A one-dimensional mixture of two Bose gases and two Fermi gases with contact repulsion

Spinless particles fill an infinite line, with ħ = 1, total density 1 and pair potentials λc δ(x − x′). We bound the ground-state energy per particle, E, at λ = 0.05, 0.2, 0.5 and 10.

Species | Density | Mass | c with A | c with B | c with C | c with D
A (boson) | 0.4 | 1 | 3 | 1 | 1 | 1
B (boson) | 0.2 | 1 | 1 | 6 | 1 | 0
C (fermion) | 0.1 | 1 | 1 | 1 | – | 1
D (fermion) | 0.3 | 1 | 1 | 0 | 1 | –

Bounds on E and e(γ) are rounded outwards (lower ones down, upper ones up). Gaps come from the printed numbers.

A Lieb–Liniger gas of density n, inverse mass μ and coupling g has the energy density μn³e(γ)/2, with γ = g/(μn). Here e rises from γ at weak coupling to π²/3, and is enclosed from its integral equation, at the unrounded γ. The lowest state of any symmetry is bosonic, so this is a lower bound for any set of species that share μ and g. Split H into such pieces, where the μ's of those that hold a species add to at most its 1/mass, and the g's of those that hold a pair to at most its λc. The pieces' energies add to a lower bound. Like fermions never meet, so their coupling counts as ∞.

λ | Piece | n | μ | g | γ | e(γ) ≥ | Energy
0.05 | ACD | 0.8 | 0.053 | 0.05 | 1.18 | 0.7238 | 0.00982
0.05 | AB | 0.6 | 0.38 | 0.05 | 0.219 | 0.1788 | 0.00734
0.05 | BC | 0.3 | 0.12 | 0.05 | 1.39 | 0.8161 | 0.00132
0.05 | A | 0.4 | 0.567 | 0.05 | 0.220 | 0.1796 | 0.00326
0.05 | B | 0.2 | 0.5 | 0.2 | 2.00 | 1.050 | 0.00210
0.05 | C | 0.1 | 0.827 | ∞ | ∞ | 3.289 | 0.00136
0.05 | D | 0.3 | 0.947 | ∞ | ∞ | 3.289 | 0.04205
So E ≥ 0.0672.
0.2 | ACD | 0.8 | 0.2 | 0.2 | 1.25 | 0.7557 | 0.03869
0.2 | AB | 0.6 | 0.4 | 0.2 | 0.833 | 0.5547 | 0.02396
0.2 | BC | 0.3 | 0.2 | 0.2 | 3.33 | 1.435 | 0.00387
0.2 | A | 0.4 | 0.4 | 0.2 | 1.25 | 0.7557 | 0.00967
0.2 | B | 0.2 | 0.4 | 0.8 | 10.0 | 2.310 | 0.00370
0.2 | C | 0.1 | 0.6 | ∞ | ∞ | 3.289 | 0.00099
0.2 | D | 0.3 | 0.8 | ∞ | ∞ | 3.289 | 0.03552
So E ≥ 0.1164.
0.5 | ACD | 0.8 | 0.35 | 0.5 | 1.79 | 0.9733 | 0.0872
0.5 | AB | 0.6 | 0.39 | 0.5 | 2.14 | 1.096 | 0.0462
0.5 | BC | 0.3 | 0.34 | 0.5 | 4.90 | 1.752 | 0.0080
0.5 | A | 0.4 | 0.26 | 0.5 | 4.81 | 1.736 | 0.0144
0.5 | B | 0.2 | 0.27 | 2 | 37.0 | 2.962 | 0.0032
0.5 | C | 0.1 | 0.31 | ∞ | ∞ | 3.289 | 0.0005
0.5 | D | 0.3 | 0.65 | ∞ | ∞ | 3.289 | 0.0289
So E ≥ 0.188.
10 | ACD | 0.8 | 1 | 10 | 12.5 | 2.461 | 0.6300
10 | B | 0.2 | 1 | 60 | 300 | 3.246 | 0.0130
So E ≥ 0.643. Unused coupling: AA 20, AB 10, BC 10.

From above, a group of species shares one Lieb–Liniger wavefunction, with μ averaged over its particles and g over its pairs. Groups that overlap are independent, and add the mean field λc n n′ for each two of their species. Separate domains divide the line; n is then the density inside one, and its energy is weighted by its share.

λ | Group | Domain (share) | n | μ | g | γ | e(γ) ≤ | Energy
0.05 | A | 1 (1) | 0.4 | 1 | 0.15 | 0.375 | 0.2866 | 0.00917
0.05 | B | 1 (1) | 0.2 | 1 | 0.3 | 1.50 | 0.8624 | 0.00345
0.05 | C | 1 (1) | 0.1 | 1 | ∞ | ∞ | 3.290 | 0.00165
0.05 | D | 1 (1) | 0.3 | 1 | ∞ | ∞ | 3.290 | 0.04442
Mean field adds 0.01450, so E ≤ 0.0732.
0.2 | A | 1 (1) | 0.4 | 1 | 0.6 | 1.50 | 0.8624 | 0.02760
0.2 | B | 1 (1) | 0.2 | 1 | 1.2 | 6.00 | 1.919 | 0.00768
0.2 | C | 1 (1) | 0.1 | 1 | ∞ | ∞ | 3.290 | 0.00165
0.2 | D | 1 (1) | 0.3 | 1 | ∞ | ∞ | 3.290 | 0.04442
Mean field adds 0.05800, so E ≤ 0.1394.
0.5 | A | 1 (1) | 0.4 | 1 | 1.5 | 3.75 | 1.532 | 0.0490
0.5 | B | 1 (1) | 0.2 | 1 | 3 | 15.0 | 2.572 | 0.0103
0.5 | C | 1 (1) | 0.1 | 1 | ∞ | ∞ | 3.290 | 0.0016
0.5 | D | 1 (1) | 0.3 | 1 | ∞ | ∞ | 3.290 | 0.0444
Mean field adds 0.1450, so E ≤ 0.251.
10 | A | 1 (0.47) | 40/47 | 1 | 30 | 35.3 | 2.948 | 0.4271
10 | B | 2 (0.41) | 20/41 | 1 | 60 | 123 | 3.186 | 0.0758
10 | D | 2 (0.41) | 30/41 | 1 | ∞ | ∞ | 3.290 | 0.2642
10 | C | 3 (0.12) | 5/6 | 1 | ∞ | ∞ | 3.290 | 0.1142
So E ≤ 0.882.

Method | λ = 0.05 | λ = 0.2 | λ = 0.5 | λ = 10
E ≥, pieces of one species (0.04 s per λ) | 0.0586 | 0.0813 | 0.105 | 0.158
E ≥, pieces of up to two species (0.08 s) | 0.0662 | 0.1138 | 0.180 | 0.486
E ≥, pieces of up to three species (0.1 s) | 0.0672 | 0.1164 | 0.188 | 0.643
E ≥, pieces of up to four species (0.1 s) | 0.0672 | 0.1164 | 0.188 | 0.643
E ≤, all independent | 0.0732 | 0.1394 | 0.251 | 3.059
E ≤, one group | 1.6450 | 1.6450 | 1.645 | 1.645
E ≤, all apart | 0.3102 | 0.5397 | 0.789 | 1.542
E ≤, best grouping | 0.0732 | 0.1394 | 0.251 | 0.882
best gap/upper bound | 8.2% | 16% | 25% | 27%